The best order of 7 unequal ions in a linear harmonic trap

7 classical particles move on the x axis: 2 of kind A (charge q = 1, trap energy 0.5x² + 0.1x), 2 of kind B (charge q = 1, trap energy 0.5x² − 0.1x), 2 of kind C (charge q = 3, trap energy 1.5x² − 0.3x) and 1 of kind D (charge q = 3, trap energy 1.5x² − 1.5x). A pair at distance r adds qq′/r. Find the order in the ground state, and enclose its energy E₀.

Bounds, including the cost of other orders, are rounded outwards (lower ones down, upper ones up), and the closest rival's energy down and its slack up. Percentages come from the printed bounds.

In a fixed order each pair energy is convex in x′ − x, so it lies above its tangent at trial positions, a constant force qq′/r². The particles then decouple. With G the net force on one from the others and the linear term, minimizing kx²/2 − Gx, where k = q, gives E ≥ E_trial − Σ (kx − G)²/(2k) for that whole order. Take AABCCBD at −3.07, −2.29, −1.6, −0.66, 0.58, 1.53, 2.58. For each later particle, a row gives the distance, the pair energy and the force on that particle.
A₁ | 0.78, 1.28205, 1.644 | 1.47, 0.68027, 0.463 | 2.41, 1.24481, 0.517 | 3.65, 0.82192, 0.225 | 4.6, 0.21739, 0.047 | 5.65, 0.53097, 0.094
A₂ | 0.69, 1.44928, 2.1 | 1.63, 1.84049, 1.129 | 2.87, 1.0453, 0.364 | 3.82, 0.26178, 0.069 | 4.87, 0.61602, 0.126
B₃ | 0.94, 3.19149, 3.395 | 2.18, 1.37615, 0.631 | 3.13, 0.31949, 0.102 | 4.18, 0.7177, 0.172
C₄ | 1.24, 7.25806, 5.853 | 2.19, 1.36986, 0.626 | 3.24, 2.77778, 0.857
C₅ | 0.95, 3.15789, 3.324 | 2, 4.5, 2.25
B₆ | 1.05, 2.85714, 2.721
particle | G | kx | slack
A₁ | −3.09 | −3.07 | 0.000200
A₂ | −2.244 | −2.29 | 0.00106
B₃ | −1.637 | −1.6 | 0.000685
C₄ | −1.995 | −1.98 | 3.75×10⁻⁵
C₅ | 1.799 | 1.74 | 0.000580
B₆ | 1.547 | 1.53 | 0.000145
D₇ | 7.72 | 7.74 | 6.67×10⁻⁵
The rows' pair energies sum to 4.77741 + 5.21287 + 5.60483 + 11.4057 + 7.65789 + 2.85714, and the trap adds 16.55255. The minimum for AABCCBD is therefore in [54.0656, 54.0684].

trial for AABCCBD | lower | upper | gap/E₀
equal spacing 0.9 from −3.1, matched to the equilibrium | 40 | 56 | 30%
equilibrium rounded to 0.1 | 53.45 | 54.12 | 1.2%
equilibrium rounded to 0.01 | 54.0656 | 54.0684 | 0.0052%
equilibrium rounded to 0.001 | 54.068137 | 54.068166 | 5.4×10⁻⁵%

The closest rival, AABCCDB, taken at −3.06, −2.27, −1.58, −0.64, 0.62, 1.98, 3.14, has the unbalanced forces 0.023, −0.017, −0.06, 0.067, −0.029, 0.028, −0.023, so it can't go below its energy less its slack, 54.201 − 0.004 = 54.197. Certifying all 630 orders at their equilibria, in interval arithmetic, took 1.2 s. The table has the lowest 14 and the highest two.
rank | order | spacings | E, at least
1 | AABCCBD | 0.78, 0.69, 0.94, 1.24, 0.95, 1.05 | 54.068162
2 | AABCCDB | 0.79, 0.69, 0.95, 1.26, 1.36, 1.16 | 54.201
3 | ABACCBD | 0.79, 0.67, 0.95, 1.24, 0.95, 1.05 | 54.203
4 | AACBCBD | 0.81, 1.03, 0.90, 0.89, 0.94, 1.04 | 54.214
5 | AACCBBD | 0.81, 1.04, 1.26, 0.89, 0.62, 1.01 | 54.235
6 | AACCBDB | 0.81, 1.05, 1.27, 0.92, 0.97, 1.14 | 54.254
7 | AABCBCD | 0.78, 0.68, 0.93, 0.89, 0.90, 1.44 | 54.262
8 | AABBCCD | 0.77, 0.66, 0.61, 0.89, 1.26, 1.45 | 54.275
9 | AACBCDB | 0.81, 1.04, 0.91, 0.90, 1.35, 1.15 | 54.336
10 | ABACCDB | 0.79, 0.67, 0.95, 1.26, 1.36, 1.16 | 54.337
11 | BAACCBD | 0.76, 0.67, 0.95, 1.24, 0.95, 1.05 | 54.357
12 | ABACBCD | 0.79, 0.66, 0.94, 0.89, 0.90, 1.44 | 54.396
13 | ABABCCD | 0.78, 0.64, 0.62, 0.89, 1.26, 1.46 | 54.405
14 | BAACCDB | 0.76, 0.67, 0.95, 1.26, 1.36, 1.16 | 54.492
629 | DCBABAC | 1.26, 0.81, 0.53, 0.53, 0.55, 0.93 | 62.73
630 | DCBBAAC | 1.26, 0.81, 0.53, 0.52, 0.56, 0.93 | 62.83
The first equilibrium's energy is at most 54.068163. So 54.068162 ≤ E₀ ≤ 54.068163, and the ground state is AABCCBD. Any other order costs at least 0.13 more, about 0.24% of E₀.